Bazley's bounds for two particles on a 3-sphere, with Lorentzian repulsion

Two spin-½ fermions on the surface of a 3-sphere in ℝ⁴ have H = −½(∇₁² + ∇₂²) + V, with V = 10/(0.25 + r²) along the chord r, for unit radius. E is the second level of symmetry ¹S, whose states are functions of r alone.

Bounds are rounded outwards (lower ones down, upper ones up). Gaps come from the printed numbers.

Write the state as f(r) times the free state with orbital momenta 0 and 0. On f, H = K + V, and means ⟨…⟩ have the weight r²(4 − r²)^(1/2) on [0, 2]. Here Krᵏ = ¼k(k + 4) rᵏ − k(k + 1) rᵏ⁻², so Kr² = −6 + 3r² and Kr⁴ = −20r² + 8r⁴. ⟨Krᵏ⟩ = 0 gives ⟨r²⟩ = 2, ⟨r⁴⟩ = 5, ⟨r⁶⟩ = 14, ⟨r⁸⟩ = 42 and ⟨r¹⁰⟩ = 132.

K has eigenfunctions f₀ = 1, f₁ = 1 − (1/2)r² and f₂ = 1 − (4/3)r² + (1/3)r⁴, at 0, 3 and 8, and ⟨f₁²⟩ = ⟨1 − r² + (1/4)r⁴⟩ = 1 − 2 + 5/4 = 1/4 and ⟨f₂²⟩ = ⟨1 − (8/3)r² + (22/9)r⁴ − (8/9)r⁶ + (1/9)r⁸⟩ = 1 − 16/3 + 110/9 − 112/9 + 14/3 = 1/9. If P projects on the first n, Schwarz's inequality gives Bazley's V ≥ P(PV⁻¹P)⁻¹P. K plus this smaller operator is an n × n matrix with all other levels untouched, so its levels are lower bounds. V⁻¹ = (0.25 + r²)/10 needs
⟨f₀|0.25 + r²|f₀⟩ = ⟨1/4 + r²⟩ = 1/4 + 2 = 9/4
⟨f₀|0.25 + r²|f₁⟩ = ⟨1/4 + (7/8)r² − (1/2)r⁴⟩ = 1/4 + 7/4 − 5/2 = −1/2
⟨f₁|0.25 + r²|f₁⟩ = ⟨1/4 + (3/4)r² − (15/16)r⁴ + (1/4)r⁶⟩ = 1/4 + 3/2 − 75/16 + 7/2 = 9/16
⟨f₀|0.25 + r²|f₂⟩ = ⟨1/4 + (2/3)r² − (5/4)r⁴ + (1/3)r⁶⟩ = 1/4 + 4/3 − 25/4 + 14/3 = 0
⟨f₁|0.25 + r²|f₂⟩ = ⟨1/4 + (13/24)r² − (19/12)r⁴ + (23/24)r⁶ − (1/6)r⁸⟩ = 1/4 + 13/12 − 95/12 + 161/12 − 7 = −1/6
⟨f₂|0.25 + r²|f₂⟩ = ⟨1/4 + (1/3)r² − (37/18)r⁴ + (20/9)r⁶ − (31/36)r⁸ + (1/9)r¹⁰⟩ = 1/4.
Normalized, V⁻¹ ≈ [[0.2250, −0.1000, 0], [−0.1000, 0.2250, −0.1000], [0, −0.1000, 0.2250]], which is inverted before rounding.
For n = 2, inverting and adding K gives [[5.5385, 2.4615], [2.4615, 8.5385]], with second eigenvalue 7.0385 + √(1.5² + 2.4615²) ≈ 9.921. Merging all its eigenvalues, 4.156 and 9.921, with the untouched 8, 15, … leaves E ≥ 8.000.
For n = 3, inverting and adding K gives [[5.89569, 3.26531, 1.45125], [3.26531, 10.34694, 3.26531], [1.45125, 3.26531, 13.89569]], with second eigenvalue 9.309 < 15, so E ≥ 9.308.

Rayleigh–Ritz in the same functions gives upper bounds. Here are the bounds on E, with gaps relative to V's shift of this level, about 6.33.
n | lower | upper | gap
2 | 8.000 | 13.284 | 83%
3 | 9.308 | 9.348 | 0.63%
4 | 9.3248 | 9.3277 | 0.046%
8 | 9.3265685 | 9.3265743 | 9.2×10⁻⁵%
16 | 9.32657342808 | 9.32657342874 | 1.0×10⁻⁸%
Altogether 9.32657342808 ≤ E ≤ 9.32657342874.